Magnetization curves of an Ising model on the honeycomb lattice, with J₁, J₂, J₄ and J₅

The infinite honeycomb lattice consists of the integer points (x, y) with x − y not divisible by 3, with metric R² = x² + xy + y². Each site has a spin σ = ±1, and H = Σ J σᵢσⱼ, counting each pair once, with couplings labelled by symmetry class.

class | R² | example | pairs per site
1 | 1 | (1,0) to (0,1) | 3/2
2 | 3 | (2,0) to (0,1) | 3
4 | 7 | (−2,0) to (0,1) | 3
5 | 9 | (−2,0) to (1,0) | 3

Bound the least energy per site E₀ at each magnetization M from 0 to 1, for (J₁, J₂, J₄, J₅) = (20, 10, 8, 5), (3, 1, 1, −1), (20, 18, −17, 11) and (−3, 1, 1, 1).

With spatial averages M = ⟨σ⟩ and C = ⟨σᵢσⱼ⟩, the energy per site is E = (3/2)J₁C₁ + 3J₂C₂ + 3J₄C₄ + 3J₅C₅. An inequality that holds in every state of a small cluster can be averaged over all the cluster's symmetry images. That makes it a linear constraint on these moments in any configuration, periodic or not. Below, a, b, c, … are the values on a cluster's sites, in order, and brackets give the classes of their pairs. Coexisting domains of two structures attain the chord between their points (M, E). Kanamori's method proves a chord to be E₀ by writing E minus the chord as a sum of nonnegative terms.

For (20, 10, 8, 5), E = 30C₁ + 30C₂ + 24C₄ + 15C₅. A search of periodic cells suggests these structures, with moments (M, C₁, C₂, C₄, C₅):
I: σ = −1 only where x + y ≡ 0 mod 2 (4-site cell); (0, −1/3, −1/3, −1/3, −1/3); E = −33
II: σ = −1 only at (0,1), (2,1), with periods (2,2), (−2,4) (8-site 2×2 cell); (1/2, 0, 0, 0, 0); E = 0
III: σ = +1 everywhere; (1, 1, 1, 1, 1); E = 99

On the centred triangle a (−1,0), b (2,0), c (0,1), d (−1,3) [ac, bc, cd in class 2; ab, ad, bd in 5], ⟨(a+b+c+d−1)²⟩ = 5 − 8M + 6C₂ + 6C₅ ≥ 1, as the sum is odd, so L₁ = 2 − 4M + 3C₂ + 3C₅ ≥ 0.
On the 4-site cluster a (0,−1), b (1,0), c (2,0), d (−1,1) [bc in 1; ab, ad, bd in 2; ac, cd in 4], ⟨(a+b+c+d−1)²⟩ = 5 − 8M + 2C₁ + 6C₂ + 4C₄ ≥ 1, so L₂ = 2 − 4M + C₁ + 3C₂ + 2C₄ ≥ 0.
On a (1,0), b (0,1), c (3,1), d (0,2) [ab, bd in 1; ad in 2; ac, cd in 4; bc in 5], ⟨(a+b+c+d−1)²⟩ = 5 − 8M + 4C₁ + 2C₂ + 4C₄ + 2C₅ ≥ 1, so L₃ = 2 − 4M + 2C₁ + C₂ + 2C₄ + C₅ ≥ 0.
On the parallelogram a (1,0), b (2,0), c (−1,1), d (0,1) [ab, ad, cd in 1; ac, bd in 2; bc in 4], ⟨(a+b+c+d−1)²⟩ = 5 − 8M + 6C₁ + 4C₂ + 2C₄ ≥ 1, so L₄ = 2 − 4M + 3C₁ + 2C₂ + C₄ ≥ 0.
Chord I–II is exact, as E − (66M − 33) = (39/16)L₁ + (9/4)L₂ + (123/16)L₃ + (33/8)L₄ ≥ 0.
On (−2,0), (1,0) [in class 5], L₅ = ⟨(1−a)(1−b)⟩ = 1 − 2M + C₅ ≥ 0.
On (−2,0), (0,1) [in class 4], L₆ = ⟨(1−a)(1−b)⟩ = 1 − 2M + C₄ ≥ 0.
On (2,0), (0,1) [in class 2], L₇ = ⟨(1−a)(1−b)⟩ = 1 − 2M + C₂ ≥ 0.
On (1,0), (0,1) [in class 1], L₈ = ⟨(1−a)(1−b)⟩ = 1 − 2M + C₁ ≥ 0.
Chord II–III is exact, as E − (198M − 99) = 15L₅ + 24L₆ + 30L₇ + 30L₈ ≥ 0.

So in a field, with energy E − hM, M = 0 for 0 < h < 66, M = 1/2 for 66 < h < 198 and M = 1 for h > 198. A linear program at fixed M also bounds E₀, starting from the range that the one-site moment leaves each term alone (Fréchet's inequalities). The table gives its bound at the M of I and II as larger clusters are admitted, and the worst gap there, relative to the 33 by which I beats a random arrangement with the same M, which has E = 0.

M | 0 | 1/2 | gap
each term alone (Fréchet) | −99 | 0 | 200%
plus L on ≤ 4 sites | −33 | 0 | 0

For (3, 1, 1, −1), E = (9/2)C₁ + 3C₂ + 3C₄ − 3C₅. The candidates are:
IV: σ = −1 only where x − y ≡ 1 mod 3 (2-site cell); (0, −1, 1, −1, 1); E = −15/2
V: σ = −1 only at (2,0), (0,1), with periods (3,0), (0,3) (6-site √3×√3 cell); (1/3, −1/3, 1/3, −1/3, 1); E = −9/2
VI: σ = −1 only at (1,0), with periods (3,0), (0,3) (6-site √3×√3 cell); (2/3, 1/3, 1/3, 1/3, 1); E = 1/2
III: M = 1, E = 15/2

Chord IV–V is exact, as E − (9M − 15/2) = (3/2)L₄ + (3/2)L₆ + 3(1 − C₅) ≥ 0.
On a (1,−1), b (−1,0), c (1,0), d (2,0), e (−1,1), f (0,1), g (0,2), add these lines, whose means follow the arrows:
  −b − 2d − 3(a + c + e + f + g) → −18M
  2cd + ac + be + cf + ef + fg → 7C₁
  ad + af + ce + cg + df + eg → 6C₂
  ag + bg → 2C₄
  −2bd → −2C₅
  ae − bc → 0, in a further class 3, with R² = 4
Over 2⁷ states the least sum is −9, so L₉ = 9 − 18M + 7C₁ + 6C₂ + 2C₄ − 2C₅ ≥ 0.
Chord V–VI is exact, as E − (15M − 19/2) = 2L₆ + L₈ + (1/2)L₉ + 2(1 − C₅) ≥ 0.
Chord VI–III is exact, as E − (21M − 27/2) = 3L₆ + 3L₇ + (9/2)L₈ + 3(1 − C₅) ≥ 0.
So M = 0 for 0 < h < 9, M = 1/3 for 9 < h < 15, M = 2/3 for 15 < h < 21 and M = 1 for h > 21. At M = 0 the linear program's bound, with Fréchet's inequalities always kept, drops from −15/2 to −87/10 without L₄. No other single L matters there.

For (20, 18, −17, 11), E = 30C₁ + 54C₂ − 51C₄ + 33C₅. The candidates are:
VII: σ = −1 only where 4x − y ≡ 1, 2, 8, 10, 13, 17 mod 18 (12-site cell); (0, −1/3, −1/9, 4/9, −1/3); E = −149/3
VIII: σ = −1 only where x − y ≡ 1, 5 mod 9 (6-site cell); (1/3, −1/3, 1/9, 5/9, −1/3); E = −130/3
IX: σ = −1 only where 4x − y ≡ 1, 8 mod 18 (12-site cell); (2/3, 1/3, 1/3, 2/3, 1/3); E = 5
III: M = 1, E = 66

On (0,1), (3,1), (0,4) [all pairs in class 5], (a+b+c)² ≥ 1 gives L₁₀ = 1 + 3C₅ ≥ 0.
On (1,0), (3,1), (0,2) [ac in 2; ab, bc in 4], (a−b+c)² ≥ 1 gives L₁₁ = 1 + C₂ − 2C₄ ≥ 0.
On a (2,−2), b (3,−2), c (0,−1), d (1,−1), e (3,−1), f (−1,0), g (1,0), k (2,0), l (−1,1), m (0,1), o (2,1), p (0,2), r (1,2), add:
  −2(a + b + c + d + e + f + k + l + m + o + p + r) − 4g → −28M
  3(ab + be + cf + fl + or + pr) + 2(dg + gk + gm) → 24C₁
  6(ae + cl + op) + 3(ac + bd + bk + df + dk + dm + eo + fm + km + kr + lp + mr) + 2(ag + cg + eg + gl + go + gp) → 66C₂
  −2(af + bc + bo + er + fp + lr) − 5(am + ck + do + dp + em + kl) → −42C₄
  2(al + ao + ce + cp + ep + lo) → 12C₅
  2(bg + fg + gr) − (ak + cm + de + dl + kp + mo) → 0, in class 3
  2(ap + co + el) − 2(bf + br + fr) → 0, in a further class 6, with R² = 12
Over 2¹³ states the least sum is −40, so L₁₂ = 20 − 14M + 12C₁ + 33C₂ − 21C₄ + 6C₅ ≥ 0.
On a (1,−3), b (2,−2), c (3,−2), d (0,−1), e (1,−1), f (3,−1), g (−1,0), k (1,0), l (2,0), m (4,0), o (−1,1), p (0,1), r (2,1), s (0,2), t (1,2), u (−2,3), add:
  −(b + c + d + f + g + o + r + s + t) − 2(e + l + p) − 3k → −18M
  5(ek + kl + kp) + 2(bc + cf + dg + go + rt + st) + be + de + fl + lr + op + ps → 33C₁
  4(bf + do + rs) + 3(el + ep + lp) + 2(bd + ce + cl + eg + fr + gp + lt + os + pt) + ab + ad + bk + dk + fk + fm + ko + kr + ks + mr + ou + su → 51C₂
  −2(ac + ag + cm + gu + mt + tu) − 3(bg + bp + cd + cr + dl + er + es + fp + ft + gs + lo + ot) → −48C₄
  2(bo + br + cp + df + ds + et + fs + gl + or) + ak + km + ku → 21C₅
  ae + ck + gk + kt + lm + pu − (bl + dp + ef + eo + ls + pr) → 0, in class 3
  2(bs + dr + fo) − (af + ao + bm + du + ms + ru) → 0, in class 6
Over 2¹⁶ states the least sum is −45, so L₁₃ = 15 − 6M + 11C₁ + 17C₂ − 16C₄ + 7C₅ ≥ 0.
On a cluster of 13 sites, optimized weights (not listed), checked on all 2¹³ states, give L₁₄ = 5 − 4M + 3C₁ + 7C₂ − 5C₄ + 2C₅ ≥ 0.
Chord VII–VIII is not proved: E − (19M − 4052/81) = (1547/324)L₁₀ + (337/108)L₁₁ + (29/108)L₁₂ + (85/36)L₁₃ + (29/108)L₁₄ ≥ 0 falls 29/81 short, at moments (4/27, −7/27, −25/243, 109/243, −1/3) for which no structure was found.
On a (0,−1), b (1,−1), c (−1,0), d (1,0), e (2,0), f (−1,1), g (0,1), k (0,2), add:
  −6(d + g) − 9(a + b + c + f) → −48M
  2(ab + ac + bd + cf + dg + fg) → 12C₁
  5(af + bc) + 3(be + fk) + 2(ad + bg + cg + df) → 24C₂
  −3(ae + bk + ck + ef) → −12C₄
  3(ak + ce) → 6C₅
  2(ag + bf + cd) − 6ek → 0, in class 3
Over 2⁸ states the least sum is −26, so L₁₅ = 13 − 24M + 6C₁ + 12C₂ − 6C₄ + 3C₅ ≥ 0.
Chord VIII–IX is exact, as E − (145M − 275/3) = (47/2)L₅ + 11L₈ + 16L₁₁ + (19/6)L₁₅ ≥ 0.
Chord IX–III is exact, as E − (183M − 117) = 33L₅ + (57/2)L₇ + 30L₈ + (51/2)L₁₁ ≥ 0.
So M = 2/3 for 145 < h < 183 and M = 1 for h > 183. This leaves out the structures next to an unproved chord. At M = 1/3 the linear program's bound drops from −130/3 to −594/13 without L₁₁. No other single L matters there.

For (−3, 1, 1, 1), E = −(9/2)C₁ + 3C₂ + 3C₄ + 3C₅. The candidates are:
X: σ = −1 only where 4x − y ≡ 1, 2, 4, 5, 7, 8, 10, 11 mod 24 (16-site cell); (0, 1/2, 0, −1/3, −1/3); E = −17/4
XI: σ = −1 only at (0,−1), (1,−1), (−1,0), (1,0), (−1,1), (0,1), with periods (3,3), (−3,6) (18-site 3×3 cell); (1/3, 5/9, 1/9, −1/3, −1/3); E = −25/6
III: M = 1, E = 9/2

On (1,0), (2,0), (0,1) [ab, ac in 1; bc in 2], (b+c−a)² ≥ 1 gives L₁₆ = 1 − 2C₁ + C₂ ≥ 0.
On a (1,−1), b (−1,0), c (1,0), d (2,0), e (0,2) [ac, cd in 1; ab, ad, ce in 2; bc, de in 3; ae, be in 4; bd in 5], ⟨(a+b−c+d+e)²⟩ = 5 − 4C₁ + 2C₂ + 4C₄ + 2C₅ ≥ 1, so L₁₇ = 2 − 2C₁ + C₂ + 2C₄ + C₅ ≥ 0.
On a (0,−2), b (0,−1), c (1,−1), d (−2,0), e (−1,0), f (1,0), g (2,0), k (−1,1), l (0,1), m (−2,2), o (0,2), add:
  −2(be + de + ek + fl + kl + km + lo) − 3(ab + fg) − 4(bc + cf) → −28C₁
  4bf + 3(ac + ce + cg + cl) + 2(bk + fk) + em + lm → 22C₂
  3(dl + eo) + 2(cd + co) + bm + fm → 12C₄
  3(al + eg) + 2(bo + cm + df) → 12C₅
  3(ad + go) + 2(dm + mo) − 2ck − 4(bl + ef) → 0, in class 3
Over 2¹¹ states the least sum is −22, so L₁₈ = 11 − 14C₁ + 11C₂ + 6C₄ + 6C₅ ≥ 0.
On a cluster of 18 sites, optimized weights (not listed), checked on all 2¹⁸ states, give L₁₉ = 92 − 12M − 110C₁ + 85C₂ + 51C₄ + 58C₅ ≥ 0.
Chord X–XI is not proved: E − ((1/4)M − 307/72) = (35/144)L₁₀ + (1/96)L₁₆ + (7/8)L₁₇ + (1/32)L₁₈ + (1/48)L₁₉ ≥ 0 falls 1/72 short, at moments (1/18, 1/2, 0, −1/3, −1/3) for which no structure was found.
On the centred triangle a (1,−1), b (1,0), c (2,0), d (0,1) [ab, bc, bd in 1; ac, ad, cd in 2], ⟨(a−b+c+d−1)²⟩ = 5 − 4M − 6C₁ + 6C₂ ≥ 1, so L₂₀ = 2 − 2M − 3C₁ + 3C₂ ≥ 0.
Chord XI–III is exact, as E − (13M − 17/2) = 3L₅ + 3L₆ + (3/2)L₁₆ + (1/2)L₂₀ ≥ 0.
So M = 1 for h > 13. This leaves out the structures next to an unproved chord.

The searches whose results were kept took 4 s.